Moment hierarchy for the spin-5/2 Heisenberg model on the kagome lattice with bonds across the hexagons, J = (0.2, 1)

Spins 5/2 sit on the infinite kagome lattice with bonds across the hexagons. Its 2D cell has three sites (A1 to A3), and A2(0,1) is A2 shifted by (0,1) cells. Each cell's nine bonds form two symmetry classes:
class 1, J₁ = 0.2: A1–A2, A1–A2(0,1), A1–A3, A1–A3(−1,1), A2–A3, A2–A3(−1,0) (making a connected net)
class 2, J₂ = 1: A1–A1(1,0), A2–A2(1,−1), A3–A3(0,1) (diameters of the hexagons, making chains)
H = Σ J Sᵢ·Sⱼ counts each bond once, with ħ = 1. Bound the ground-state energy per site, e.

Bounds and proved ranges are rounded outwards (lower ends down, upper ends up), and a tiny safety margin can shift even round values. Gaps and percentages come from the printed numbers.

Let c₁, c₂ be the means of ⟨S·S⟩ over each class. Then e = 0.4 c₁ + c₂. Adding angular momenta shows 2c₂ ≥ −15 on a two-arm star (A1, A1(1,0), A1(−1,0)) and 3c₁ ≥ −51/4 on a triangle (A1, A2, A3). Multiplying by 0.5 and 2/15 and summing gives e ≥ −9.2000.

Any state bounds e from above. These repeat a unit along the given cell vectors, perhaps with commuting or disjoint gates on top, so that interval arithmetic can evaluate them on the infinite lattice.
optimized unit | repeated by | e ≤
twelve unentangled spins | (2,0) (0,2) | −7.5 + 10⁻⁶
twelve spins with 36 commuting gates exp(−iθSᶻSᶻ), one a bond, in local axes | (2,0) (0,2) | −8.0644
four 6-site clusters | (2,0) (2,−4) | −7.9145
two 6-site clusters joined by six 2-site gates | (2,0) (0,2) | −8.1593

The matrix ⟨P†Q⟩ over any list of operators is positive semidefinite in every state. A ground state averaged over symmetries keeps its energy, so entries can be equated under translations and 12 point operations, and many vanish or coincide by spin symmetries and time reversal. Optimizing over the remaining entries, or moments, is a semidefinite program, whose dual certificate is verified in interval arithmetic. The list is centred on A1, with 1 included, and reach is the sum of an operator's sites' distances from the centre, in bonds. For example, with A1, A2, A1(1,0) as sites 0 to 2, the matrix's real part, summed over components, includes
P \ Q | S₀ | S₁ | S₂ | iS₀×S₁ | iS₀×S₂
S₀ | 35/4 | c₁ | c₂ | −c₁ | −c₂
S₁ | c₁ | 35/4 | ⟨S₁·S₂⟩ | c₁ | 0
S₂ | c₂ | ⟨S₁·S₂⟩ | 35/4 | 0 | c₂
iS₀×S₁ | −c₁ | c₁ | 0 | 1225/16 − c₁ − ⟨(S₀·S₁)²⟩ | (35/4)⟨S₁·S₂⟩ − Re⟨(S₀·S₁)(S₀·S₂)⟩
iS₀×S₂ | −c₂ | 0 | c₂ | (35/4)⟨S₁·S₂⟩ − Re⟨(S₀·S₁)(S₀·S₂)⟩ | 1225/16 − c₂ − ⟨(S₀·S₂)²⟩

rung | operators added (how many) | moments | e ≥ | relative gap to −8.1593 | uncertified c₁, c₂ | seconds
1 | Sᵢ to reach 1 (7) | 6 | −10.5001 | 29% | −4.38, −8.75 | <0.1
2 | Sᵢ to reach 3 (53) | 47 | −10.5001 | 29% | −4.38, −8.75 | <0.1
3 | Sᵢ·Sⱼ on bonds to reach 5 (100) | 241 | −10.5001 | 29% | −4.38, −8.75 | <0.1
4 | Sᵢ×Sⱼ on bonds to reach 4 (50) | 389 | −8.4094 | 3.1% | −3.06, −7.18 | 0.3
5 | rank-2 SᵢSⱼ on bonds to reach 4 (50) | 389 | −8.4094 | 3.1% | −3.06, −7.18 | 0.3
6 | products of spins two steps apart to reach 2 (93) | 1131 | −8.3659 | 2.5% | −3.03, −7.15 | 1
7 | three-spin products to reach 2 (60) | 1356 | −8.3576 | 2.4% | −3.01, −7.15 | 2
8 | Sᵢ to reach 6 (241); Sᵢ·Sⱼ on bonds to reach 10 (406); Sᵢ×Sⱼ on bonds to reach 7 (202); rank-2 SᵢSⱼ on bonds to reach 8 (238) | 6757 | −8.2799 | 1.5% | −2.98, −7.09 | 170
Rank 2 is the symmetric traceless part of the tensor product, and pairs two steps apart get all three products. Three-spin products live on connected triples, as Sᵢ(Sⱼ·Sₖ) and Sᵢ·(Sⱼ×Sₖ). The levels of a two-arm star require 2c₂ ≥ −15, but rungs 1, 2 and 3 have −17.50, −17.50 and −17.50. Rung 4 has −14.36.

Starting from rung 7's −8.3576, each group of operators is either dropped or extended by one shell, and the extensions' gains were used to choose rung 8:
operators | e ≥ if dropped | next reach (how many) | moments | e ≥ if extended
Sᵢ | −8.5219 | 4 (99) | 1872 | −8.3230
Sᵢ·Sⱼ on bonds | −8.3877 | 6 (116) | 1434 | −8.3576
Sᵢ×Sⱼ on bonds | −8.4414 | 5 (100) | 1904 | −8.3255
rank-2 SᵢSⱼ on bonds | −8.3576 | 5 (100) | 1904 | −8.3576
products of spins two steps apart | −8.3924 | 3 (189) | 1809 | −8.3567
three-spin products | −8.3659 | 3 (164) | 2400 | −8.3478
Dropping Sᵢ costs most, 0.1643 or 83% of that rung's gap. Of the extensions that were run, that of Sᵢ gains most, 0.0346 or 17% of that rung's gap.

Rung 8 raises the −9.2000 worked out above to −8.2799, with a separate certificate that isn't printed. So −8.2799 ≤ e ≤ −8.1593, which is 0.6593 to 0.7799 below the unentangled state's −7.5. Minimizing and maximizing a mean under rung 7 and e ≤ −8.1593 bounds it too.
symmetry-averaged mean | rung 8, uncertified | best trial state | proved range
c₁ | −2.975 | −2.821 | −3.427 to −2.168
c₂ | −7.090 | −7.031 | −7.293 to −6.788
S·S on A1–A2(1,0) (2 steps) | 2.886 | not run | 2.089 to 3.361
S·S on A1–A1(0,1) (2 steps) | −0.005 | not run | −0.413 to 0.387
S·S on A1–A2(0,−1) (3 steps) | −2.712 | not run | −3.498 to −1.390
S·S on A1–A1(1,1) (3 steps) | 0.017 | not run | −1.000 to 1.072
S·S on A1–A1(0,2) (4 steps) | 5.326 | not run | not run

At other values of the spin S, rung 7 and a state with commuting gates, its repeating unit and angles chosen afresh for each row, give these bounds, beside the rung's uncertified means, all divided by S²:
S | e/S² ≥ | e/S² ≤ | relative gap | c₁ | c₂ | S·S on A1–A2(1,0)
1/2 | −1.9793 | −1.7391 | 14% | −0.40 | −1.82 | 0.35
1 | −1.5659 | −1.4407 | 8.7% | −0.44 | −1.39 | 0.41
3/2 | −1.4356 | −1.3549 | 6.0% | −0.47 | −1.25 | 0.44
2 | −1.3735 | −1.3141 | 4.5% | −0.48 | −1.18 | 0.46
3 | −1.3135 | −1.2747 | 3.0% | −0.49 | −1.12 | 0.47